Ising model on the honeycomb lattice: how to share the energy among clusters

The infinite honeycomb lattice consists of the integer points (x, y) with x − y not divisible by 3, with metric R² = x² + xy + y². Each site has a spin σ = ±1, and H = Σ J σᵢσⱼ − Σ h σᵢ, counting each pair once, with couplings labelled by symmetry class.

class | R² | example | pairs per site
1 | 1 | (1,0) to (0,1) | 3/2
3 | 4 | (−1,0) to (1,0) | 3/2

Bound the ground-state energy per site, E₀, for (J₁, J₃, h) = (3, −1, 4), (4, −1, 6) and (−10, 1, 1).

With spatial averages M = ⟨σ⟩ and C = ⟨σᵢσⱼ⟩, the energy per site is E = (3/2)J₁C₁ + (3/2)J₃C₃ − hM. If a cluster's energy ε averages to E over its symmetry images, then E₀ ≥ min ε. Equal shares divide each coefficient by the number of such terms in the cluster. Optimized shares, from a linear program, move weight between terms that are congruent under the lattice's symmetries. Consistent marginals also allow differences of congruent products that are not in H, which average to zero too. Every bound is checked exactly on all states. The clusters need not be nested, and a site's letter also stands for its value.

sites | cluster | terms in M, C₁, C₃ | states up to symmetry
6 | a (1,0), b (2,0), c (0,1), d (2,1), e (0,2), f (1,2) | 6, 6, 3 | 13
8 | a (−2,0), b (−1,0), c (1,0), d (2,0), e (−3,2), f (−2,2), g (0,2), k (1,2) | 8, 4, 6 | 76
10 | a (0,−1), b (1,−1), c (−1,0), d (1,0), e (2,0), f (−1,1), g (0,1), k (2,1), l (0,2), m (1,2) | 10, 11, 6 | 288
12 | a (0,−2), b (2,−2), c (0,−1), d (1,−1), e (−2,0), f (−1,0), g (1,0), k (2,0), l (−1,1), m (0,1), o (−2,2), p (0,2) | 12, 12, 9 | 430

The 6-site cluster can be checked by hand. The table below lists its states up to symmetry, with their sums of the terms in M, C₁, C₃, and their energies.
For (3, −1, 4), equal shares for (M, C₁, C₃) are (−2/3, 3/4, −1/2), which gives ε₁ ≥ −13/3.
For (4, −1, 6), equal shares are (−1, 1, −1/2), which gives ε₂ ≥ −11/2.
For (−10, 1, 1), equal shares are (−1/6, −5/2, 1/2), which gives ε₃ ≥ −29/2.

abcdef | sums of its terms | 12ε₁ | 2ε₂ | 6ε₃
++++++ | 6, 6, 3 | −12 | −3 | −87
+++++− | 4, 2, 1 | −20 | −5 | −31
++++−− | 2, 2, −1 | 8 | 1 | −35
+++−−+ | 2, −2, −1 | −28 | −7 | 25
+++−−− | 0, 2, −3 | 36 | 7 | −39
++−−++ | 2, −2, 3 | −52 | −11 | 37
++−−+− | 0, −2, 1 | −24 | −5 | 33
++−−−− | −2, 2, −1 | 40 | 9 | −31
+−−++− | 0, −6, −3 | −36 | −9 | 81
+−−+−− | −2, −2, −1 | 4 | 1 | 29
+−−−−+ | −2, −2, 3 | −20 | −3 | 41
+−−−−− | −4, 2, 1 | 44 | 11 | −23
−−−−−− | −6, 6, 3 | 84 | 21 | −75

For (3, −1, 4), take σ = −1 only at (0,−1), (5,0), (0,1), (2,1), (1,3), (1,5), with periods (3,3), (−3,6) (18-site 3×3 cell). Its moments (M, C₁, C₃) are (1/3, −1/3, 5/9), so E₀ ≤ −11/3. The table gives a lowest state of each cluster under equal shares, and its lower bounds. Gaps, in brackets, are relative to the ordering energy (a uniformly random configuration’s energy minus this one’s), 11/3. An entry “same” repeats the bound to its left.

sites | lowest state | equal | optimized | marginals
6 | ++−−++ | −13/3 (18%) | same | same
8 | +−−+−++− | −6 (64%) | same | same
10 | +−++−−++−+ | −239/55 (19%) | −13/3 (18%) | −19/5 (3.6%)
12 | +++−+−+++−++ | −19/4 (30%) | −19/5 (3.6%) | same

So −19/5 ≤ E₀ ≤ −11/3. On 10 sites equal shares pick +−++−−++−+, which, averaged over the cluster's symmetries, gives ⟨b⟩ = −1 but ⟨a⟩ = 1, although these are congruent. On 10 sites optimized shares still allow ++−−+++++− (2/3) and +−++−−++−+ (1/3), which give ⟨abcdl⟩ = 1/3 but ⟨abcef⟩ = −1.

For (4, −1, 6), take σ = −1 only at (2,−2), (0,−1), (−2,0), (2,0), (4,0), (0,1), (5,1), (−2,2), (1,2), (3,2), (−1,3), (0,4), with periods (4,4), (−4,8) (32-site 4×4 cell). Its moments are (1/4, −1/2, 1/4), so E₀ ≤ −39/8. Gaps, in brackets, are relative to the ordering energy, 39/8.

sites | lowest state | equal | optimized | marginals
6 | ++−−++ | −11/2 (13%) | same | same
8 | +−−+−++− | −15/2 (54%) | same | same
10 | ++−−+++++− | −609/110 (14%) | −11/2 (13%) | −51/10 (4.6%)
12 | +++−+−+++−++ | −13/2 (33%) | −51/10 (4.6%) | same

So −51/10 ≤ E₀ ≤ −39/8. On 10 sites optimized shares still allow ++−−+++++− (2/3) and +−++−−++−+ (1/3), which give ⟨adgl⟩ = −1/3 but ⟨afgl⟩ = 1.

For (−10, 1, 1), take σ = +1 everywhere. Its moments are (1, 1, 1), so E₀ ≤ −29/2. Gaps, in brackets, are relative to the ordering energy, 29/2. Optimized shares and consistent marginals gain nothing on these clusters.

sites | lowest state | equal
6 | ++++++ | −29/2
8 | ++−−−−++ | −33/2 (14%)
10 | ++++++++++ | −29/2
12 | ++++++++++++ | −29/2

So E₀ = −29/2.

The linear programs for the two largest clusters took 0.1 s on 10 sites and 0.1 s on 12 sites.